Two bosons in a triple well, in one dimension

Two bosons (ħ = m = 1) move in the continuum on the whole line, in the potential v(x) = −4 exp(−(x + 3)²) − 5 exp(−x²) − 5 exp(−(x − 3)²). They have the Rydberg-dressed repulsion w(r) = 1/[1 + (r/2)⁶]. E is the lowest level, and E′ the second level.

Bounds, including those on v and orbital energies, are rounded outwards (lower ones down, upper ones up). Tabulated gaps come from the printed numbers.

Cutting the line at ±7 with Neumann conditions can only lower E, and v ≥ −0.001 outside. With one or two particles out there, their repulsion dropped and the rest bounded as below, the energy is at least −3.641 − 0.001 = −3.642 or −2 × 0.001 = −0.002. So a lower bound for |x| < 7 holds on the whole line, up to −3.642.

Inside the cuts, orbitals 1 to 5 have energies of at least −3.641, −3.600, −2.787, −1.530, −1.184. Dropping w gives E ≥ −2 × 3.641 = −7.282.

A preliminary trial state gives E ≤ −7.1. Bazley's inequality w ≥ P[P(w + c)⁻¹P]⁻¹P − c holds for any projection P and shift c > 0. If P keeps the orbital products with energy under the cutoff −7.1 + c, all others stay at or above −7.1, and a finite matrix gives the bound. For the orbitals (1,1) alone, ⟨w⟩ ≈ 0.589 would become 1/0.5015 − 1.5 ≈ 0.494 at c = 1.5. The cutoff −5.6 keeps five states and gives −7.106. The best trial state's main configurations in the first eight orbitals have these uncertified weights.
orbitals | energy | in that matrix's lowest state | in the best trial state
(1,1) | −2 × 3.641 = −7.282 | 0.5207 | 0.5191
(2,2) | −2 × 3.600 = −7.200 | 0.4472 | 0.4446
(1,2) | −3.641 − 3.600 = −7.241 | 0.0319 | 0.0318
(1,4) | −3.641 − 1.530 = −5.171 | left out | 0.0030
(2,5) | −3.600 − 1.184 = −4.784 | left out | 0.0008
all others | – | 0.0002 | 0.0007

Rayleigh–Ritz with walls at ±7 gives upper bounds, and gaps are relative to w's effect, 0.182.
c | cutoff | Neumann states | lower | upper | gap | time
1.5 | −5.6 | 5 | −7.106 | −7.088 | 9.9% | 40 ms
3 | −4.1 | 13 | −7.1011 | −7.0993 | 0.99% | 40 ms
5 | −2.1 | 34 | −7.10059 | −7.10020 | 0.21% | 50 ms
10 | 2.9 | 114 | −7.100497 | −7.100468 | 0.016% | 60 ms
30 | 22.9 | 441 | −7.1004901 | −7.1004874 | 0.0015% | 0.26 s
So −7.1004901 ≤ E ≤ −7.1004874. Even without w, the enclosures of the orbital energies would leave a gap of 1.8×10⁻⁶. The trial state has ⟨w⟩ ≈ 0.133 and largest natural occupations 1.078, 0.922, under 0.001, under 0.001, with under 0.01, 1.00 and 1.00 particles nearest to x = −3, 0 and 3.

The same method encloses the other states.
state | bound without w (inside the cuts) | main orbitals and weight | lower | upper | minus E
second level | −7.241 | (1,3), 57% | −6.4041662 | −6.4041631 | [0.6963212, 0.6963270]
third level | −7.200 | (2,3), 27% | −6.290890 | −6.290869 | [0.8095974, 0.8096211]

Other repulsions give:
w | E | E′ − E
0.1/[1 + (r/2)⁶] | [−7.24144, −7.24143] | [0.09681, 0.09683]
0.25/[1 + (r/2)⁶] | [−7.21003, −7.21002] | [0.21067, 0.21069]
0.5/[1 + (r/2)⁶] | [−7.17032, −7.17031] | [0.41481, 0.41483]
1.5/[1 + (r/2)⁶] | [−7.03657, −7.03655] | [0.63471, 0.63475]